Two bosons in a triple well, in one dimension

Two bosons (ħ = m = 1) move in the continuum on the whole line, in the potential v(x) = −3 exp(−(x + 3)²) − 3 exp(−x²) − 3 exp(−(x − 3)²). They have the Rydberg-dressed repulsion w(r) = 1/[1 + r⁶]. E is the lowest level, and E′ the second level.

Bounds, including those on v and orbital energies, are rounded outwards (lower ones down, upper ones up). Tabulated gaps come from the printed numbers.

Cutting the line at ±7 with Neumann conditions can only lower E, and v ≥ −0.001 outside. With one or two particles out there, their repulsion dropped and the rest bounded as below, the energy is at least −2.039 − 0.001 = −2.040 or −2 × 0.001 = −0.002. So a lower bound for |x| < 7 holds on the whole line, up to −2.040.

Inside the cuts, orbitals 1 to 3 have energies of at least −2.0381, −1.9763, −1.9152. Dropping w gives E ≥ −2 × 2.0381 = −4.0762.

A preliminary trial state gives E ≤ −4.01. Bazley's inequality w ≥ P[P(w + c)⁻¹P]⁻¹P − c holds for any projection P and shift c > 0. If P keeps the orbital products with energy under the cutoff −4.01 + c, all others stay at or above −4.01, and a finite matrix gives the bound. For the orbitals (1,1) alone, ⟨w⟩ ≈ 0.316 would become 1/11.75 − 0.05 ≈ 0.035 at c = 0.05. The cutoff −3.96 keeps (1,1) and (1,2), where 1/(w + 0.05) ≈ [[11.750, 0], [0, 10.726]]. From unrounded entries and orbital energies, H becomes [[−4.0411, 0], [0, −3.9711]], which gives −4.042. The best trial state's main configurations in the first eight orbitals have these uncertified weights.
orbitals | energy | in that matrix's lowest state | in the best trial state
(1,1) | −2 × 2.0381 = −4.0762 | 1.0000 | 0.6246
(2,2) | −2 × 1.9763 = −3.9526 | left out | 0.1983
(1,3) | −2.0381 − 1.9152 = −3.9533 | left out | 0.1409
(3,3) | −2 × 1.9152 = −3.8304 | left out | 0.0358
all others | – | under 0.0005 | 0.0004

Rayleigh–Ritz with walls at ±7 gives upper bounds, and gaps are relative to w's effect, 0.0635.
c | cutoff | Neumann states | lower | upper | gap | time
0.05 | −3.96 | 2 | −4.05 | −3.76 | 457% | 70 ms
1.5 | −2.51 | 9 | −4.0133 | −4.0119 | 2.2% | 80 ms
3 | −1.01 | 25 | −4.01279 | −4.01249 | 0.47% | 70 ms
10 | 5.99 | 143 | −4.012698 | −4.012669 | 0.046% | 90 ms
30 | 25.99 | 469 | −4.0126905 | −4.0126830 | 0.012% | 0.53 s
So −4.0126905 ≤ E ≤ −4.0126830. Even without w, the enclosures of the orbital energies would leave a gap of 3.6×10⁻⁶. Removing one particle leaves one particle in [−2.03809, −2.03808], costing 1.9745930 to 1.9746105.

The same method encloses the other states.
state | bound without w (inside the cuts) | main orbitals and weight | lower | upper | minus E
second level | −4.0144 | (1,2), 63% | −3.9475045 | −3.9474977 | [0.0651785, 0.0651928]
third level | −3.9533 | (3,3), 47% | −3.8903409 | −3.8903315 | [0.1223421, 0.1223590]

Other repulsions give:
w | E | E′ − E
0.1/[1 + r⁶] | [−4.05205, −4.05204] | [0.06355, 0.06357]
0.25/[1 + r⁶] | [−4.03420, −4.03418] | [0.06255, 0.06259]
0.5/[1 + r⁶] | [−4.02202, −4.02200] | [0.06240, 0.06244]
1.5/[1 + r⁶] | [−4.00803, −4.00801] | [0.06857, 0.06861]